Building the Kantorovich potential of three dipoles on 8 sites of a triangular lattice

A finite lattice model has three dipoles, at most one per site. Along two unit vectors at 60°, the sites are A (2,0), B (1,1), C (2,1), D (3,1), E (1,2), F (2,2), G (0,3), H (1,3):

   A
  B C D
   E F
  G H

The dipolar pair energy 216/r³ is rounded to w = 216, 42, 27, 12 at squared distances r² = 1, 3, 4, 7. The mean occupations are ρ = A 0.2, B 0.2, C 0.5, D 0.9, E 0.3, F 0.5, G 0.2, H 0.2. A plan is a mixture of configurations (lists of occupied sites) with these means, and V is the least mean repulsion of any plan. No quantum state with these occupations has less.

The pair energies are
    B   C   D   E   F   G   H
A 216 216  42  42  27  12  12
B     216  27 216  42  42  27
C         216 216 216  27  42
D              42 216  12  27
E                 216 216 216
F                      42 216
G                         216

Given any potential u on the sites, call a configuration's repulsion minus its sum of u its net energy. If c is the lowest of the 56 net energies, averaging gives V ≥ c + Σ u_i ρ_i. Start from the Fermi–Amaldi potential, 2/3 of Σ_{j≠i} w_ij ρ_j, rounded: u = A 147, B 183, C 312, D 167, E 261, F 288, G 109, H 179. The lowest is AFG, with c = 81 − 147 − 288 − 109 = −463, so V ≥ −463 + 652.2 = 189.2.

If every lowest configuration has at most k dipoles in a set S, but ρ(S) > k, raising u on S by δ gains δ(ρ(S) − k), until a fuller configuration ties. Each step scans many sets for an S with a large gain. It lists the configurations that are lowest, then one that ties with them soonest and its present net energy.
1. S = DF has ρ = 1.4 but gets 1 from AFG. BDF has 2 there, at 285 − 183 − 167 − 288 = −353, so δ = 110. Now u = (147, 183, 312, 277, 261, 398, 109, 179), c = −573, V ≥ 233.2.
2. S = CD has ρ = 1.4 but gets at most 1 from AFG, BDF. CDH has 2 there, at 285 − 312 − 277 − 179 = −483, so δ = 90. Now u = (147, 183, 402, 367, 261, 398, 109, 179), c = −663, V ≥ 269.2.
3. S = CDEF has ρ = 2.2 but gets 2 from BDF, CDH. CDE has 3 there, at 474 − 402 − 367 − 261 = −556, so δ = 107. Now u = (147, 183, 509, 474, 368, 505, 109, 179), c = −877, V ≥ 290.6.
4. S = ACDFG has ρ = 2.3 but gets 2 from BDF, CDE, CDH. ADF has 3 there, at 285 − 147 − 474 − 505 = −841, so δ = 36. Now u = (183, 183, 545, 510, 368, 541, 145, 179), c = −949, V ≥ 301.4.
5. S = ABEGH has ρ = 1.1 but gets 1 from ADF, BDF, CDE, CDH. ADE has 2 there, at 126 − 183 − 510 − 368 = −935, so δ = 14. Now u = (197, 197, 545, 510, 382, 541, 159, 193), c = −963, V ≥ 302.8.
6. S = G has ρ = 0.2 but gets none from ADE, ADF, BDF, CDE, CDH. CFG has 1 there, at 285 − 545 − 541 − 159 = −960, so δ = 3. Now u = (197, 197, 545, 510, 382, 541, 162, 193), c = −963, V ≥ 303.4.
7. S = DEFGH has ρ = 2.1 but gets 2 from ADE, ADF, BDF, CDE, CDH, CFG. DEF has 3 there, at 474 − 510 − 382 − 541 = −959, so δ = 4. Now u = (197, 197, 545, 514, 386, 545, 166, 197), c = −971, V ≥ 303.8.
8. S = DG has ρ = 1.1 but gets 1 from ADE, ADF, BDF, CDE, CDH, CFG, DEF. CDG has 2 there, at 255 − 545 − 514 − 166 = −970, so δ = 1. Now u = (197, 197, 545, 515, 386, 545, 167, 197), c = −972, V ≥ 303.9.

The lowest configurations can now be mixed into ρ, and such a plan attains the bound:
probability | configuration | repulsion | sum of u
0.2 | BDF | 27 + 42 + 216 = 285 | 1257
0.2 | CDH | 216 + 42 + 27 = 285 | 1257
0.1 | ADE | 42 + 42 + 42 = 126 | 1098
0.1 | ADF | 42 + 27 + 216 = 285 | 1257
0.1 | CDE | 216 + 216 + 42 = 474 | 1446
0.1 | CDG | 216 + 27 + 12 = 255 | 1227
0.1 | CFG | 216 + 27 + 42 = 285 | 1257
0.1 | DEF | 42 + 216 + 216 = 474 | 1446
Hence V = 0.2·285 + 0.2·285 + 0.1·126 + 0.1·285 + 0.1·474 + 0.1·255 + 0.1·285 + 0.1·474 = 303.9, which is 185.28 below the mean field, Σ_{i<j} w_ij ρ_i ρ_j = 489.18. Relative to that 185.28, the gap was 62% initially, 19% after step 2, 1.3% after step 4, 0.27% after step 6 and 0.054% after step 7.